Spin-polarized electrons in the n = 2 Landau level at ν = 2/5 with Rytova–Keldysh repulsion: bounds in the thermodynamic limit

Spin-polarized electrons are restricted to the n = 2 Landau level of the infinite plane, at filling ν = 2/5. In units of the magnetic length ℓ and e²/ℓ, the potential's Fourier transform is 2πf(q)/q with f = 1/(1 + 5 q), the level's form factor is F(q) exp(−q²/4) with F = 1 − q² + (1/8) q⁴, and a uniform background cancels the q = 0 term. Bound e, the least energy per particle of a translation-invariant state.

Bounds are rounded outwards (lower ones down, upper ones up). Gaps come from the printed numbers.

A full level has the exchange energy −X, with X = ½∫ f F² exp(−q²/2) dq ≈ 0.131734 (rounded up), and uniform Hartree–Fock has e₀ = −νX ≈ −0.05269. Fourier components b_G of the local filling add Σ b_G² U(G)/(2ν), where U is the direct minus the exchange potential. These periodic states (the crystals are triangular), averaged over translations, bound e from above. Each shows its first shells with |b_G| > 0.002, with U at the unrounded G, and r collects the other shells and the rounding.
Stripes of wave number 1, G ≈ 1.00, 2.00, 3.00: e₀ + (5/4)·[2·0.303²·(−0.237) + 2·0.094²·(−0.214) + 2·0.062²·(−0.199) + r] ≤ −0.117, with r ≈ −0.003.
Electron crystal, G ≈ 1.70, 2.95, 3.41: e₀ + (5/4)·[6·0.193²·(−0.215) + 6·0.048²·(−0.200) + 6·0.018²·(−0.192) + r] ≤ −0.116, with r ≈ −0.0002.
Two-electron bubbles, G ≈ 1.20, 2.09, 2.41: e₀ + (5/4)·[6·0.177²·(−0.232) + 6·0.012²·(−0.213) + 6·0.042²·(−0.210) + r] ≤ −0.12007, with r ≈ −0.00789.
Three-electron bubbles, G ≈ 0.98, 1.70, 1.97: e₀ + (5/4)·[6·0.174²·(−0.237) + 6·0.019²·(−0.215) + 6·0.047²·(−0.214) + r] ≤ −0.12070, with r ≈ −0.00806.

The pair projector on relative angular momentum m has the Fourier transform 4π L_m(q²) exp(−q²/2), with Laguerre's L_m. A positive-definite interaction costs at least its Hartree energy less its self-energy, which for that projector is ν − (−1)^m per particle. Pairs with even m don't occur, so their energies can be changed freely, and the others can be lowered. So add any pair energies w_m with w_m ≤ 0 for odd m and P(q) = f F² + 2q Σ w_m L_m(q²) ≥ 0 for q ≥ 0. Then e ≥ −X − (3/5) Σ_even w_m + (7/5) Σ_odd w_m.
With w₀, …, w₆ = −0.0038, 0, −0.0022, −0.0006, −0.0031, −0.0007, 0, Σ w_m L_m(x) = −0.0104 + 0.0221 x − 0.0296 x²/2! + 0.02 x³/3! − 0.0066 x⁴/4! + 0.0007 x⁵/5!, at x = q². An exact root count shows P ≥ 0, with local minima of 6.5×10⁻⁵ at q ≈ 1.09, 0.0021 at q ≈ 2.64 and 0.10 at q ≈ 3.82. So e ≥ −0.131734 + (−3/5)·(−0.0091) + (7/5)·(−0.0013) ≥ −0.12810.

The table gives the best such bound, with w_m to six places, as more m are used, so its rows are separate certificates that can beat the more coarsely rounded working above. It also describes the dual optimum (uncertified): the rings where P = 0, which carry all its structure factor, and its pairs per particle in each channel, which would be 4/5 without correlations.
m ≤ | e ≥ | gap | first rings, q | pairs, m = 1, 3, … | time
0 | −0.13174 | 16% | – | – | 50 ms
2 | −0.13174 | 16% | – | – | 0.1 s
4 | −0.13174 | 16% | – | – | 0.1 s
6 | −0.12802 | 11% | 1.08, 2.65, 3.92 | 0.89, 0, 0 | 0.4 s
8 | −0.12792 | 11% | 1.09, 2.62, 3.74 | 0.88, 0, 0, 1.94 | 0.4 s
12 | −0.12792 | 11% | 1.09, 2.61, 3.70 | 0.88, 0, 0, 2.00 | 0.4 s
20 | −0.12791 | 11% | 1.09, 2.61, 3.60 | 0.88, 0, 0, 2.00 | 0.5 s
32 | −0.12791 | 11% | 1.09, 2.61, 3.61 | 0.87, 0, 0, 2.04 | 1 s
So −0.12791 ≤ e ≤ −0.12070, with the lower bound from the row m ≤ 20, whose own certificate isn't printed. Gaps are shares of e₀ − (−0.12070) = 0.06801, and include the trial state's error.

Other fillings, with m ≤ 20:
ν | e ≥ | e ≤ | best state tried
1/6 | −0.12241 | −0.11691 | electron crystal
1/4 | −0.12482 | −0.11820 | two-electron bubbles
1/3 | −0.12670 | −0.12002 | two-electron bubbles
1/2 | −0.12878 | −0.12185 | three-electron bubbles